Making a bootstrap see the offset charge of a Cooper-pair box with Josephson energy −3 cos φ + 0.5 cos 2φ

An island has H = 4(n − g)² + V in units of e²/2C, with V = −3 cos φ + 0.5 cos 2φ and offset charge g = 0.25. The phase has period 2π, and n = −i d/dφ counts Cooper pairs, with no cut-off. Bound the ground energy E₀.

Bounds, including those on the charging energy, ε and the shift, are rounded outwards (lower ones down, upper ones up). Gaps and percentages come from the printed numbers.

The charging energy is 4n² − 2n + 0.25. With u = exp(iφ), n − g has the same commutators as n, so squares alone can't prove more than the ground energy at g = 0. But charges are integers, which makes P = n(n − 1) nonnegative.

Subtracting
  0.5n(n − 1)
leaves the charging energy 3.5n² − 1.5n + 0.25, which is at least 0.0892 for all real n. Its offset can only raise the energy, so E₀ ≥ 0.0892 + min ε, where ε is the local energy of any exp F under 3.5n² + V. Take
  F = 0.6 cos φ − 0.05 cos 2φ
  ∂F = −0.6 sin φ + 0.1 sin 2φ
  ε = −0.6475 − 0.69 cos φ + 0.43 cos 2φ − 0.21 cos 3φ + 0.0175 cos 4φ
A sum of squares proves ε ≥ −1.11, so E₀ ≥ −1.0208. On the charge states −1, 0, 1, 2,
  H = [6.25, −1.5, 0.25, 0; −1.5, 0.25, −1.5, 0.25; 0.25, −1.5, 2.25, −1.5; 0, 0.25, −1.5, 12.25],
and the vector (0.2, 1, 0.5, 0.04) gives E₀ ≤ −0.78034.

Level L imposes ⟨O†O⟩ ≥ 0 on products of up to L of V's exponentials, or up to L − 1 and one charge, and ⟨O†PO⟩ ≥ 0 on products of up to L − 1. The duals are checked exactly. The gap is the distance to the best upper bound, relative to the shift E₀(g) − E₀(0) ≈ 0.101.

L | free moments | lower bound without P | with P | gap | seconds
1 | 8 | −1.01 | −1.00 | 2.2 | 0.02
2 | 20 | −0.8830 | −0.7848 | 0.040 | 0.03
3 | 32 | −0.881453 | −0.780737 | 1.7×10⁻⁴ | 0.07
4 | 44 | −0.88144297 | −0.78072017 | 4.0×10⁻⁷ | 0.2

A trial state with |n| ≤ 30 gives E₀ ≤ −0.78072013. At g = 0, the last bound without P and a similar trial state put E₀(0) in [−0.88144297, −0.88144291], so the shift lies in [0.10072274, 0.10072284]. At level 2 the heaviest term with P is about 1.5 O†PO, with O ≈ 1 − 0.1u − 0.2u⁻¹, rounded to tenths and without any smaller terms.

kept at level 3 (selected cases) | lower bound | part of the full gain
no P | −0.8815 | 0%
only ⟨P⟩ ≥ 0 | −0.8729 | 8.5%
⟨O†PO⟩ with up to one exponential | −0.7821 | 98.7%
everything | −0.7808 | 100%

The last optimum without P has ⟨n⟩ = g and ⟨n(n − 1)⟩ = −0.038, which no integer charge allows.

As the offset varies:

g | E₀, from level 3 and a trial state
0.1 | [−0.863331, −0.863310]
0.2 | [−0.813489, −0.813462]
0.3 | [−0.746287, −0.746279]
0.4 | [−0.686353, −0.686350]
0.5 | [−0.661868, −0.661866]